A sum of squares for a compass model on a graph of eight sites and ten bonds

Each site has a spin ½ with Pauli matrices X, Y, Z, and a string is a product of these. Enclose the lowest eigenvalue E₀ of
  (a) H = −X₁X₂ − X₂X₃ − Z₂Z₄ − Y₂Y₅ − Z₃Z₄ − Y₃Y₅ − X₃X₆ − X₄X₅ − Y₄Y₇ − Z₅Z₈
  (b) H = −Z₁Z₂ − 3X₂X₃ − 3X₂X₄ − 3Y₂Y₅ − 3Y₃Y₄ − 3X₃X₅ − Z₃Z₆ − 3Z₄Z₅ − X₄X₇ − X₅X₈

Bounds are rounded outwards (lower ones down, upper ones up). Unless stated otherwise, percentages come from the rounded numbers as printed.

(a) Giving each term its own lowest eigenvalue, E₀ ≥ −10. The aim is to write the energy as a constant plus squares A†A, whose means cannot be negative. H is unchanged by the site permutation (1 6)(2 3). Average the ground state over the group that this generates, and write ≃ between operators that then have equal means. Then H ≃ −2X₁X₂ − X₂X₃ − 2Z₂Z₄ − 2Y₂Y₅ − X₄X₅ − Y₄Y₇ − Z₅Z₈. In A†A, two strings with real coefficients leave a cross term only if they commute, and a relative factor i reverses that. Take
  A₁ = 8 − 2X₂X₃ − 3Z₃Z₄ − 3Y₃Y₅ − 4X₃X₆ − X₁X₃
    A₁² = 103 − 32X₂X₃ − 48Z₃Z₄ − 48Y₃Y₅ − 64X₃X₆ − 16X₁X₃ + 16X₂X₆ + 4X₁X₂ + 8X₁X₆ ≃ 103 − 32X₂X₃ − 48Z₂Z₄ − 48Y₂Y₅ − 60X₁X₂ + 8X₁X₆
  A₂ = 10 − 5Z₂Z₄ − Z₃Z₄ − 5X₄X₅ − 9Y₄Y₇ + 2iY₂X₃Z₄ − 2iX₂Y₃Z₄
    A₂†A₂ = 240 − 100Z₂Z₄ − 20Z₃Z₄ − 100X₄X₅ − 180Y₄Y₇ + 2Z₂Z₃ − 16X₂X₃ − 16Y₂Y₃ − 20Y₂X₃Y₄X₅ + 20X₂Y₃Y₄X₅ + 36Y₂X₃X₄Y₇ − 36X₂Y₃X₄Y₇ ≃ 240 − 120Z₂Z₄ − 100X₄X₅ − 180Y₄Y₇ + 2Z₂Z₃ − 16X₂X₃ − 16Y₂Y₃
  A₃ = 4X₄ − 10X₅ + 2iY₂Z₅ + 4iY₃Z₅ − 9iY₅Z₈
    A₃†A₃ = 217 − 80X₄X₅ − 40Y₂Y₅ − 80Y₃Y₅ − 180Z₅Z₈ + 16Y₂Y₃ ≃ 217 − 80X₄X₅ − 120Y₂Y₅ − 180Z₅Z₈ + 16Y₂Y₃
Let W = 5A₁² + A₂†A₂ + A₃†A₃, and compare it with the energy term by term:
operator | coefficient in W | in 180H
X₁X₂ | 5·(−60) = −300 | −360
X₂X₃ | 5·(−32) − 16 = −176 | −180
Z₂Z₄ | 5·(−48) − 120 = −360 | −360
Y₂Y₅ | 5·(−48) − 120 = −360 | −360
X₄X₅ | −100 − 80 = −180 | −180
Y₄Y₇ | −180 | −180
Z₅Z₈ | −180 | −180
X₁X₆ | 5·8 = 40 | 0
Z₂Z₃ | 2 | 0
Y₂Y₃ | −16 + 16 = 0 | 0
1 | 5·103 + 240 + 217 = 972 | 0
So 180H ≃ W − 972 − 60X₁X₂ − 4X₂X₃ − 40X₁X₆ − 2Z₂Z₃. As ⟨W⟩ ≥ 0 and no string's mean exceeds 1 in size, E₀ ≥ (−972 − 60 − 4 − 40 − 2)/180 = −539/90 ≥ −5.9889.

For an upper bound, start from the uniform mixture with X₁X₂ = X₂X₃ = X₃X₆ = Y₄Y₇ = Z₅Z₈ = 1. With c = cos θ and s = sin θ, U = exp(iθG/2) has U†PU = cP + i·sPG if P anticommutes with G. Apply U in turn for
  G = Z₄X₅Y₇, c₁ = 15/17, s₁ = 8/17
  G = Z₃Y₅X₆, c₂ = 24/25, s₂ = −7/25
  G = X₁Z₂Y₅, c₃ = 24/25, s₃ = −7/25
  G = Y₃Z₄X₆, c₄ = 24/25, s₄ = 7/25
Only products of the fixed strings have nonzero means in the starting state, so ⟨X₁X₂⟩ = c₃ = 24/25, ⟨X₂X₃⟩ = c₂c₃c₄ = 13824/15625, ⟨Z₂Z₄⟩ = 0, ⟨Y₂Y₅⟩ = −s₃ = 7/25, ⟨Z₃Z₄⟩ = c₂s₄ = 168/625, ⟨Y₃Y₅⟩ = −s₂ = 7/25, ⟨X₃X₆⟩ = c₂c₄ = 576/625, ⟨X₄X₅⟩ = s₁c₂c₃c₄ = 110592/265625, ⟨Y₄Y₇⟩ = c₁c₄ = 72/85, ⟨Z₅Z₈⟩ = c₁c₂c₃ = 1728/2125. This gives ⟨H⟩ = −24/25 − 13824/15625 − 7/25 − 168/625 − 7/25 − 576/625 − 110592/265625 − 72/85 − 1728/2125 ≤ −5.6717.

Hence −5.9889 ≤ E₀ ≤ −5.6717, a gap of 5.6% of the trial energy's depth below the spectrum's mean (at 0). Numerically (uncertified) E₀ ≈ −5.8376, so the upper bound has 52% of the slack. Of the unrounded lower bound's slack in the ground state, in shares rounded to add up, the squares in turn hold 33%, 18%, 19%, and the leftover terms 30%.

(b) Term by term, E₀ ≥ −22. H is unchanged by the site permutation (1 6)(2 3)(4 5)(7 8). Average the ground state over the group that this generates, and write ≃ between operators that then have equal means. Then H ≃ −2Z₁Z₂ − 3X₂X₃ − 6X₂X₄ − 6Y₂Y₅ − 3Z₄Z₅ − 2X₄X₇. Take
  A₁ = 9 − 4Y₂Y₅ − 6X₃X₅ − 3Z₄Z₅ − 2X₅X₈
    A₁² = 146 − 72Y₂Y₅ − 108X₃X₅ − 54Z₄Z₅ − 36X₅X₈ + 24X₃X₈ ≃ 146 − 72Y₂Y₅ − 108X₂X₄ − 54Z₄Z₅ − 36X₄X₇ + 24X₂X₇
  A₂ = 9X₂X₄ − 2X₄X₇ + 4iZ₁Y₂X₄ − 4iZ₂X₄Y₅ − 6X₃X₄
    A₂†A₂ = 153 − 36X₂X₇ − 72Z₁Z₂ − 72Y₂Y₅ − 108X₂X₃ + 24X₃X₇ ≃ 153 − 36X₂X₇ − 72Z₁Z₂ − 72Y₂Y₅ − 108X₂X₃ + 24X₂X₈
Let W = 2A₁² + A₂†A₂:
operator | in W | in 36H
Z₁Z₂ | −72 | −72
X₂X₃ | −108 | −108
X₂X₄ | 2·(−108) = −216 | −216
Y₂Y₅ | 2·(−72) − 72 = −216 | −216
Z₄Z₅ | 2·(−54) = −108 | −108
X₄X₇ | 2·(−36) = −72 | −72
X₂X₇ | 2·24 − 36 = 12 | 0
X₂X₈ | 24 | 0
1 | 2·146 + 153 = 445 | 0
So 36H ≃ W − 445 − 12X₂X₇ − 24X₂X₈. Thus E₀ ≥ (−445 − 12 − 24)/36 = −481/36 ≥ −13.3612.

For an upper bound, start from the uniform mixture with X₂X₃ = X₂X₄ = X₃X₅ = X₄X₇ = X₅X₈ = 1. Apply U in turn for
  G = X₂Y₄Z₅, c₁ = 12/13, s₁ = 5/13
  G = X₂Z₃Y₄, c₂ = 24/25, s₂ = −7/25
  G = Y₂Z₅X₈, c₃ = 24/25, s₃ = −7/25
Then ⟨Z₁Z₂⟩ = ⟨Z₃Z₆⟩ = 0, ⟨X₂X₃⟩ = c₂c₃ = 576/625, ⟨X₂X₄⟩ = ⟨X₃X₅⟩ = c₁c₂c₃ = 6912/8125, ⟨Y₂Y₅⟩ = −c₁s₃ = 84/325, ⟨Y₃Y₄⟩ = −s₂ = 7/25, ⟨Z₄Z₅⟩ = s₁c₂ = 24/65, ⟨X₄X₇⟩ = c₁c₂ = 288/325, ⟨X₅X₈⟩ = c₁c₃ = 288/325. This gives ⟨H⟩ = −3·(576/625) − 3·(6912/8125) − 3·(84/325) − 3·(7/25) − 3·(6912/8125) − 3·(24/65) − 288/325 − 288/325 ≤ −12.3644.

Hence −13.3612 ≤ E₀ ≤ −12.3644, a gap of 8.1% of the trial energy's depth below the spectrum's mean (at 0). Numerically E₀ ≈ −12.7412, so the lower bound has 62% of the slack. The squares hold 37%, 35%, and the leftover terms 28%.